The curvature of the energy in N for the spin-1/2 XXZ model on a strip of four triangles

The bonds ⟨ij⟩ are 1–2, 1–3, 2–3, 2–4, 3–4, 3–5, 4–5, 4–6, 5–6. H = Σ J [Δ SᵢᶻSⱼᶻ − SᵢˣSⱼˣ − SᵢʸSⱼʸ], in the sector whose total Sᶻ is N below its maximum. With E(N) the lowest eigenvalue, is G = E(N + 1) + E(N − 1) − 2E(N) positive?
  N = 3; J = 4; Δ = 1

Bounds are rounded outwards (lower ones down, upper ones up). Percentages come from the rounded numbers as printed.

Take N = 2. No off-diagonal element is positive, so by Perron–Frobenius some ground state is nonnegative and has every symmetry. Up to the site permutation (1 6)(2 5)(3 4), the amplitudes (with their weights) are ψ₁ on ↓↓↑↑↑↑ (2), ψ₂ on ↓↑↓↑↑↑ (2), ψ₃ on ↓↑↑↓↑↑ (2), ψ₄ on ↓↑↑↑↓↑ (2), ψ₅ on ↓↑↑↑↑↓ (1), ψ₆ on ↑↓↓↑↑↑ (2), ψ₇ on ↑↓↑↓↑↑ (2), ψ₈ on ↑↓↑↑↓↑ (1), ψ₉ on ↑↑↓↓↑↑ (1). The weight w counts the configurations that share an amplitude. H is symmetric for the squared norm Σ wψ², and ⟨H⟩ = Σ wψ(Hψ)/Σ wψ². On the amplitudes, H acts as
  (Hψ)₁ = 3ψ₁ − 2ψ₂ − 2ψ₃ − 2ψ₆
  (Hψ)₂ = −2ψ₁ + ψ₂ − 2ψ₃ − 2ψ₄ − 2ψ₆
  (Hψ)₃ = −2ψ₁ − 2ψ₂ − 3ψ₃ − 2ψ₄ − 2ψ₅ − 2ψ₇ − 2ψ₉
  (Hψ)₄ = −2ψ₂ − 2ψ₃ − ψ₄ − 2ψ₅ − 2ψ₇ − 2ψ₈
  (Hψ)₅ = −4ψ₃ − 4ψ₄ + ψ₅
  (Hψ)₆ = −2ψ₁ − 2ψ₂ − ψ₆ − 2ψ₇ − 2ψ₈ − 2ψ₉
  (Hψ)₇ = −2ψ₃ − 2ψ₄ − 2ψ₆ − ψ₇ − 2ψ₈ − 2ψ₉
  (Hψ)₈ = −4ψ₄ − 4ψ₆ − 4ψ₇ − 3ψ₈
  (Hψ)₉ = −4ψ₃ − 4ψ₆ − 4ψ₇ − 3ψ₉
For any positive ψ, the lowest level is a weighted average of the entry-by-entry ratios Hψ/ψ, as the overlap of ψ with that nonnegative ground state shows. So the least ratio is a lower bound (Barta), while ⟨H⟩ is an upper bound. ψ = (10, 15, 32, 25, 18, 25, 30, 37, 40) gives Hψ = (−114, −169, −372, −289, −210, −289, −348, −431, −468), with ratios of about −11.4, −11.27, −11.625, −11.56, −11.67, −11.56, −11.6, −11.65, −11.7. The least gives E(2) ≥ −117/10 = −11.7, and ⟨H⟩ = (−2280 − 5070 − 23808 − 14450 − 3780 − 14450 − 20880 − 15947 − 18720)/(200 + 450 + 2048 + 1250 + 324 + 1250 + 1800 + 1369 + 1600) ≤ −11.6009.

Take N = 3. The amplitudes (with their weights) are ψ₁ on ↓↓↓↑↑↑ (2), ψ₂ on ↓↓↑↓↑↑ (2), ψ₃ on ↓↓↑↑↓↑ (2), ψ₄ on ↓↓↑↑↑↓ (2), ψ₅ on ↓↑↓↓↑↑ (2), ψ₆ on ↓↑↓↑↓↑ (2), ψ₇ on ↓↑↓↑↑↓ (2), ψ₈ on ↓↑↑↓↓↑ (2), ψ₉ on ↑↓↓↓↑↑ (2), ψ₁₀ on ↑↓↓↑↓↑ (2). Now
  (Hψ)₁ = 3ψ₁ − 2ψ₂ − 2ψ₃ − 2ψ₅
  (Hψ)₂ = −2ψ₁ − ψ₂ − 2ψ₃ − 2ψ₄ − 2ψ₅ − 2ψ₉
  (Hψ)₃ = −2ψ₁ − 2ψ₂ − 3ψ₃ − 2ψ₄ − 2ψ₆ − 2ψ₈ − 2ψ₁₀
  (Hψ)₄ = −2ψ₂ − 2ψ₃ − ψ₄ − 4ψ₇ − 2ψ₈
  (Hψ)₅ = −2ψ₁ − 2ψ₂ − 3ψ₅ − 2ψ₆ − 2ψ₇ − 2ψ₈ − 2ψ₉
  (Hψ)₆ = −2ψ₃ − 2ψ₅ − ψ₆ − 2ψ₇ − 2ψ₈ − 2ψ₁₀
  (Hψ)₇ = −4ψ₄ − 2ψ₅ − 2ψ₆ − 5ψ₇ − 2ψ₈
  (Hψ)₈ = −2ψ₃ − 2ψ₄ − 2ψ₅ − 2ψ₆ − 2ψ₇ − 5ψ₈ − 2ψ₉ − 2ψ₁₀
  (Hψ)₉ = −2ψ₂ − 2ψ₅ − 2ψ₈ − ψ₉ − 4ψ₁₀
  (Hψ)₁₀ = −2ψ₃ − 2ψ₆ − 2ψ₈ − 4ψ₉ − 5ψ₁₀
ψ = (4, 8, 13, 11, 13, 12, 15, 20, 11, 15) gives Hψ = (−56, −112, −179, −153, −179, −164, −209, −280, −153, −209), with ratios of about −14, −14, −13.77, −13.91, −13.77, −13.67, −13.93, −14, −13.91, −13.93. The least gives E(3) ≥ −14, and ⟨H⟩ = (−448 − 1792 − 4654 − 3366 − 4654 − 3936 − 6270 − 11200 − 3366 − 6270)/(32 + 128 + 338 + 242 + 338 + 288 + 450 + 800 + 242 + 450) ≤ −13.8923.

Take N = 4. The amplitudes (with their weights) are ψ₁ on ↓↓↓↓↑↑ (2), ψ₂ on ↓↓↓↑↓↑ (2), ψ₃ on ↓↓↓↑↑↓ (2), ψ₄ on ↓↓↑↓↓↑ (2), ψ₅ on ↓↓↑↓↑↓ (2), ψ₆ on ↓↓↑↑↓↓ (1), ψ₇ on ↓↑↓↓↓↑ (2), ψ₈ on ↓↑↓↓↑↓ (1), ψ₉ on ↑↓↓↓↓↑ (1). Now
  (Hψ)₁ = 3ψ₁ − 2ψ₂ − 2ψ₃ − 2ψ₄
  (Hψ)₂ = −2ψ₁ + ψ₂ − 2ψ₃ − 2ψ₄ − 2ψ₇
  (Hψ)₃ = −2ψ₁ − 2ψ₂ − ψ₃ − 2ψ₅ − 2ψ₆ − 2ψ₈
  (Hψ)₄ = −2ψ₁ − 2ψ₂ − 3ψ₄ − 2ψ₅ − 2ψ₆ − 2ψ₇ − 2ψ₉
  (Hψ)₅ = −2ψ₃ − 2ψ₄ − ψ₅ − 2ψ₆ − 2ψ₇ − 2ψ₈
  (Hψ)₆ = −4ψ₃ − 4ψ₄ − 4ψ₅ − 3ψ₆
  (Hψ)₇ = −2ψ₂ − 2ψ₄ − 2ψ₅ − ψ₇ − 2ψ₈ − 2ψ₉
  (Hψ)₈ = −4ψ₃ − 4ψ₅ − 4ψ₇ − 3ψ₈
  (Hψ)₉ = −4ψ₄ − 4ψ₇ + ψ₉
ψ = (10, 15, 25, 32, 30, 40, 25, 37, 18) gives Hψ = (−114, −169, −289, −372, −348, −468, −289, −431, −210), with ratios of about −11.4, −11.27, −11.56, −11.625, −11.6, −11.7, −11.56, −11.65, −11.67. The least gives E(4) ≥ −117/10 = −11.7, and ⟨H⟩ = (−2280 − 5070 − 14450 − 23808 − 20880 − 18720 − 14450 − 15947 − 3780)/(200 + 450 + 1250 + 2048 + 1800 + 1600 + 1250 + 1369 + 324) ≤ −11.6009.

Hence G ≥ −11.7 − 11.7 − 2·(−13.8923) = 4.3846 and G ≤ −11.6009 − 11.6009 − 2·(−14) = 4.7982, a range of 9.0% of the uncertified numerical value 4.583. So G > 0, and at any chemical potential μ strictly between −2.1923 and 2.1923, E − μN is lower at N = 3 than at 2 or 4.